A ground-state bootstrap for a spin-½ chain with XZ and YY terms

Each site n ∈ ℤ has a spin ½, with Pauli matrices Xₙ, Yₙ, Zₙ, and

H = Σₙ [−XₙZₙ₊₁ + YₙYₙ₊₁].

Without a trial state, bound ⟨YₙYₙ₊₁⟩ and the energy per site, e, in every translation-invariant ground state.

Bounds are rounded outwards (lower ones down, upper ones up). Widths and percentages come from the printed bounds.

A ground state is stationary and no local operator A can lower its energy, so ⟨[H, A]⟩ = 0 and ⟨A†[H, A]⟩ ≥ 0. Here

[H, Xₙ] = 2i(−Xₙ₋₁Yₙ − Yₙ₋₁Zₙ − ZₙYₙ₊₁),
[H, Yₙ] = 2i(Xₙ₋₁Xₙ − ZₙZₙ₊₁),
[H, Zₙ] = 2i(Yₙ₋₁Xₙ + XₙYₙ₊₁ + YₙZₙ₊₁).

A semidefinite program over locally translation-invariant density matrices on three spins gives only ⟨YₙYₙ₊₁⟩ ≥ −1. Each line adds one equation, or the real part of one inequality, rescaled and with its strings translated to the origin. It was picked for its gain and brevity, from up to 12 violated ones tried at that step. Its value at the previous optimum and the program's new bound follow. Any last steps that gained almost nothing are left out.
- A = Y₁ − Y₂ + iX₁X₂: ⟨3X₁Z₂ − Z₁X₂ + X₁X₃⟩ ≥ 1 (was −0.0001), and now ⟨YₙYₙ₊₁⟩ ≥ −0.966.

Starting afresh from ⟨YₙYₙ₊₁⟩ ≤ 1:
- A = Z₂ − iY₁X₂: ⟨X₁Z₂ − 2Y₁Y₂ − Y₁Y₃⟩ ≥ 1 (was −3.00), and now ⟨YₙYₙ₊₁⟩ ≤ 0.112.
- A = X₁Z₂ − 3Z₁X₂: ⟨X₁Z₂ − 10Y₁Y₂ + 6Y₁Y₃⟩ ≥ 0 (was −5.33), and now ⟨YₙYₙ₊₁⟩ ≤ −0.052.
- A = 2X₁ − iY₁X₂ + 2iZ₁Y₂: ⟨5X₁Z₂ − 18Y₁Y₂ − 4Z₁X₂ + 4X₁X₃ − 8Y₁Y₃⟩ ≥ 8 (was 6.08), and now ⟨YₙYₙ₊₁⟩ ≤ −0.098.

Starting afresh from e ≤ 1.367:
- A = Z₁ − X₂ − iY₁Z₂: ⟨7X₁Z₂ − 8Y₁Y₂ + 4Z₁X₂ − 2Y₁Y₃⟩ ≥ 4 (was −13.81), and now e ≤ −0.079.
- A = Y₁ + iX₁X₂ + 2iZ₁Z₂: ⟨6X₁Z₂ − 4Y₁Y₂ − 2Z₁X₂ + X₁X₃ + 4Y₁Y₃⟩ ≥ 2 (was −2.75), and now e ≤ −0.284.
- A = 2X₁ + Z₂ + 2iZ₁Y₂: ⟨5X₁Z₂ − 18Y₁Y₂ − 4Z₁X₂ − 8Y₁Y₃ + 4Z₁Z₃⟩ ≥ 8 (was −4.74), and now e ≤ −0.404.

The state may be averaged over complex conjugation and over the Pauli strings that commute with H, which settles many equations. With the remaining ones that fit the window (for single strings A within it), and the inequalities of all A on k adjacent spins, the bounds are as follows. Widths are those of e, relative to the estimate |e| ≈ 1.23502 from the trial state below.

spins | k | equations | ⟨YₙYₙ₊₁⟩ | e | width / |e| | time
3 | 2 | 0 | −0.957 to −0.167 | −1.367 to −0.666 | 57% | 0.08 s
4 | 3 | 6 | −0.854 to −0.399 | −1.367 to −0.943 | 34% | 0.2 s
5 | 4 | 18 | −0.823 to −0.524 | −1.286 to −1.058 | 18% | 2 s
6 | 4 | 96 | −0.819 to −0.564 | −1.286 to −1.113 | 14% | 6 s

A matrix-product state of bond dimension 32 has ⟨YₙYₙ₊₁⟩ = −0.7941 and proves e ≤ −1.23502. On six spins:

conditions | ⟨YₙYₙ₊₁⟩
equations only | −0.918 to 0.918
equations, k = 1 | −0.918 to 0.234
equations, k = 2 | −0.887 to −0.208
equations, k = 3 | −0.824 to −0.509
equations, k = 4 | −0.819 to −0.564
e ≤ −1.23502 only | −0.913 to −0.602
equations, k = 4, e ≤ −1.23502 | −0.818 to −0.691

On six spins positivity alone gives e ≥ −1.286, and commutators add nothing to these digits. Without a trial state, the best bounds are −0.819 ≤ ⟨YₙYₙ₊₁⟩ ≤ −0.564 and −1.286 ≤ e ≤ −1.113. They come from the first table's row for six spins. The programs' certificates are not printed.